Two qubits with ZZ coupling, and one mode with transverse coupling

With Pauli matrices X, Y, Z and an untruncated oscillator a, in units of a's quantum,
H = 1.5Z₁ + 3Z₂ + Z₁Z₂ + a†a + 0.4X₂(a + a†).
Bound the ground energy E from below, by sums of squares and by constraints on the ground state's moments.

Bounds are rounded outwards (lower ones down, upper ones up). Gaps and percentages come from the printed numbers.

H is real and commutes with Z₁ and Z₂(−1)^(a†a). A Ritz state with up to 6 quanta gives E ≤ −3.53285529, which is S ≈ 0.0329 below the uncoupled level at −3.500. Dropping the square A†A with A = 0.4X₂ + a leaves −0.16 + 1.5Z₁ + 3Z₂ + Z₁Z₂, so E ≥ −3.6600, a gap of 3.9 S.

Any other squares A†A may be dropped too, if what remains acts on the qubits alone. Letting A combine a, a† and qubit operators of the same symmetry gives −3.53323, closing 99.7% of that gap. No single further pair of terms, a Pauli operator times a lowering and a raising operator, gains much.

Rounded, such a certificate is H = R + Σ Qᵢⱼvᵢ†vⱼ, with Q positive semidefinite and given by its lower triangle:
v = (X₂, iY₂, Z₁X₂, iZ₁Y₂, a, a†),
Q = [0.753; −0.607, 0.62; 0.088, −0.023, 0.445; 0.032, 0.043, −0.385, 0.455; 0.302, −0.093, 0.062, 0.066, 0.973; 0.098, −0.093, −0.062, 0.066, 0, 0.027].
Expanding reproduces H's terms with oscillators, here up to adjoints:
X₂a: 0.302 + 0.098 = 0.4
a†a: 0.973 + 0.027 = 1
iY₂a: 0.093 − 0.093 = 0
Z₁X₂a: 0.062 − 0.062 = 0
iZ₁Y₂a: −0.066 + 0.066 = 0
What remains is R = −2.3 + 1.238Z₁ + 1.016Z₂ + 1.018Z₁Z₂, whose lowest eigenvalue gives E ≥ −3.54. This short version closes 94% of the first gap.

Allowing every A that is linear in the oscillator is the same as minimizing ⟨H⟩ over moments of degree 2 with all ⟨A†A⟩ ≥ 0, and gives −3.5328639. An eigenstate also has ⟨[H, O]⟩ = 0.
A ground state has ⟨O†[H, O]⟩ ≥ 0 as well, since O cannot lower its energy. One case limits the fourth moment:
O = a²: ⟨0.8X₂a†²a + 2a†²a²⟩ ≤ 0.

In the table O runs over the products whose commutator fits the degree, and ⟨Oᵢ†[H, Oⱼ]⟩ is a positive matrix. A row keeps the bound from a subset of its constraints if that came out higher.
constraints | moments | lower bound | gap/S | time
degree 2: squares | 15 | −3.5328639 | 2.6e-4 | 10 ms
and [H, O] | 15 | −3.5328589 | 1.1e-4 | 20 ms
and O†[H, O] | 15 | −3.5328589 | 1.1e-4 | 40 ms
degree 4: squares alone | 35 | −3.5328639 | 2.6e-4 | 20 ms
and O†[H, O] for O = a² | 35 | −3.53285531* | 6.1e-7 | 30 ms
and [H, O] | 35 | −3.53285531* | 6.1e-7 | 30 ms
and O†[H, O] | 35 | −3.53285530* | 3.0e-7 | 60 ms
*Proved, but the solver was too inaccurate to tell whether these constraints give more.
Squares of degree 4 alone gain nothing, as their quartic terms cannot cancel. The solver's residuals are bounded with the ground state's ‖aᵏψ‖ ≤ 0.4ᵏ, which follows from taking those powers for O. Maximizing ⟨H⟩ under the last row's constraints gives E ≤ −3.5328552 with no trial state.

With ⟨H⟩ held below the Ritz bound, the sixth row encloses these moments of the equal mixture of ground states:
moment | first row's optimum (uncertified) | proved
⟨Z₁⟩ | −1.000 | [−1.0000, −0.9999]
⟨Z₂⟩ | −0.987 | [−0.9866, −0.9865]
⟨Z₁Z₂⟩ | 0.987 | [0.9865, 0.9866]
⟨X₂a⟩ | −0.084 | [−0.0844, −0.0843]
⟨a²⟩ | 0.034 | [0.0337, 0.0338]
⟨a†a⟩ | 0.008 | [0.0078, 0.0079]